The spin of three strongly repelling electrons on an eight-dot piece of the triangular lattice

The dots, with one orbital each, lie on a triangular grid:

 1   2   3
   4   5   6
 7       8

The 12 nearest-neighbour bonds are 1–2–3, 4–5–6, 1–4, 2–4, 2–5, 3–5, 3–6, 4–7, 5–8 and 6–8. The Hamiltonian is H = −t Σ hᵢⱼ + U Σ nᵢ↑nᵢ↓, where hᵢⱼ = Σσ (c†ᵢσ cⱼσ + h.c.) hops along a bond. Here t = −1, so energies are in units of |t|.

This finite Hubbard model holds three electrons, and E(S) is its lowest energy with total spin S. Which spin does the ground state have at large U, and from which U on can that be proved?

Each U that suffices for the proof is rounded up, as are bounds marked ≤, and any U up to which a trial state wins is rounded down. Ratios and percentages come from the printed numbers.

The one-electron levels are −2, −1.7766, −1.2064, −0.6512, 0, 0.4872, 1.7128 and 3.4341. The fully polarized state fills the lowest three, for an energy of −4.9830 at any U. Let T be the hopping, P project on states with no doubly occupied dot, and Q = 1 − P. At U = ∞ only PTP is left.

S | multiplets in P | in Q | lowest of T | lowest of PTP
1/2 | 112 | 56 | −5.7766 | −4.8503
3/2 | 56 | 0 | −4.9830 | −4.9830

The quartet wins at U = ∞, and since that state feels no repulsion, its energy E* ≈ −4.9830 is an upper bound at every U. For another spin, let γ be the height of PTP above E*, and κ the depth of T below E*, so that Q(H − E*)Q ≥ U − κ. With B = QTP, the Schur complement shows that this spin lies above E* once U > κ + ‖B(PTP − E*)⁻¹B†‖, and more crudely once U > κ + ‖B‖²/γ. For S = 1/2 the crude value is about 0.7936 + 16.02/0.1327. Keeping all of QHQ gives the exact U at which the spin passes E*. Each value is rounded up and verified (0.03 s in all), and covers every larger U.

S | κ | γ | ‖B‖² | U that suffices: crude | with the resolvent | with all of QHQ
1/2 | 0.7936 | 0.1327 | 16.02 | 122 | 15.5 | 11.5

So the ground state is a quartet for every U ≥ 11.5. The crude test asks for 11 times that, and the resolvent for 1.35 times. Trial states show where full polarization fails. Moving the top electron to the lowest orbital with its spin reversed gains 0.7936, and costs U times the double occupancy Σ⟨nᵢ↑⟩⟨nᵢ↓⟩ = 0.179×0.083 + 0.316×0.083 + 0.336×0.333 + 0.385×0.333 + 0.084×0.083 + 0.103×0.083 ≈ 0.297. A Gutzwiller factor g on the doubly occupied amplitudes trades one for the other.

g | ⟨T⟩ − E* ≤ | double occupancy ≤ | beats E* for U <
1 | −0.7936 | 0.29748 | 2.66
0.7 | −0.6767 | 0.17184 | 3.93
0.5 | −0.4390 | 0.09573 | 4.58
0.3 | −0.0532 | 0.03672 | 1.44
0.2 | 0.1936 | 0.01666 | never

The best state with one reversed spin beats E* up to U = 11.4. The threshold for full polarization therefore lies between 11.4 and 11.5. The table's best Gutzwiller state gets to 40% of the latter. Uncertified values of E(S) − E*, for the spins that depend on U, are:

U | S = 1/2
0.5 | −0.659
1 | −0.548
2 | −0.385
5 | −0.147
10 | −0.018
20 | 0.055
50 | 0.101

Other electron numbers N < 8 go the same way. Near ties at U = ∞ are left undecided.

N | E* | other S | κ | γ | ‖B‖² | U with the resolvent | with all of QHQ
2 | −3.7766 (S = 1) | 0 | 0.2234 | 0.2362 | 14.78 | 5.25 | 1.25
4 | −5.6342 (S = 2) | 0 | 1.9190 | 0.0961 | 22.97 | 47.9 | 43.1
4 | the same | 1 | 1.3488 | 0.0501 | 16.55 | 45.6 | 41.3
5 | −5.6342 (S = 5/2) | 1/2 | 3.1254 | 0.0791 | 23.68 | 58.7 | 53.3
5 | the same | 3/2 | 2.0000 | 0.0513 | 16.62 | 45.4 | 40.8
6 | −5.147 (S = 2 or 3, within 0.01) | – | – | – | – | – | –
7 | −3.434 (S = 5/2 or 7/2, within 0.01) | – | – | – | – | – | –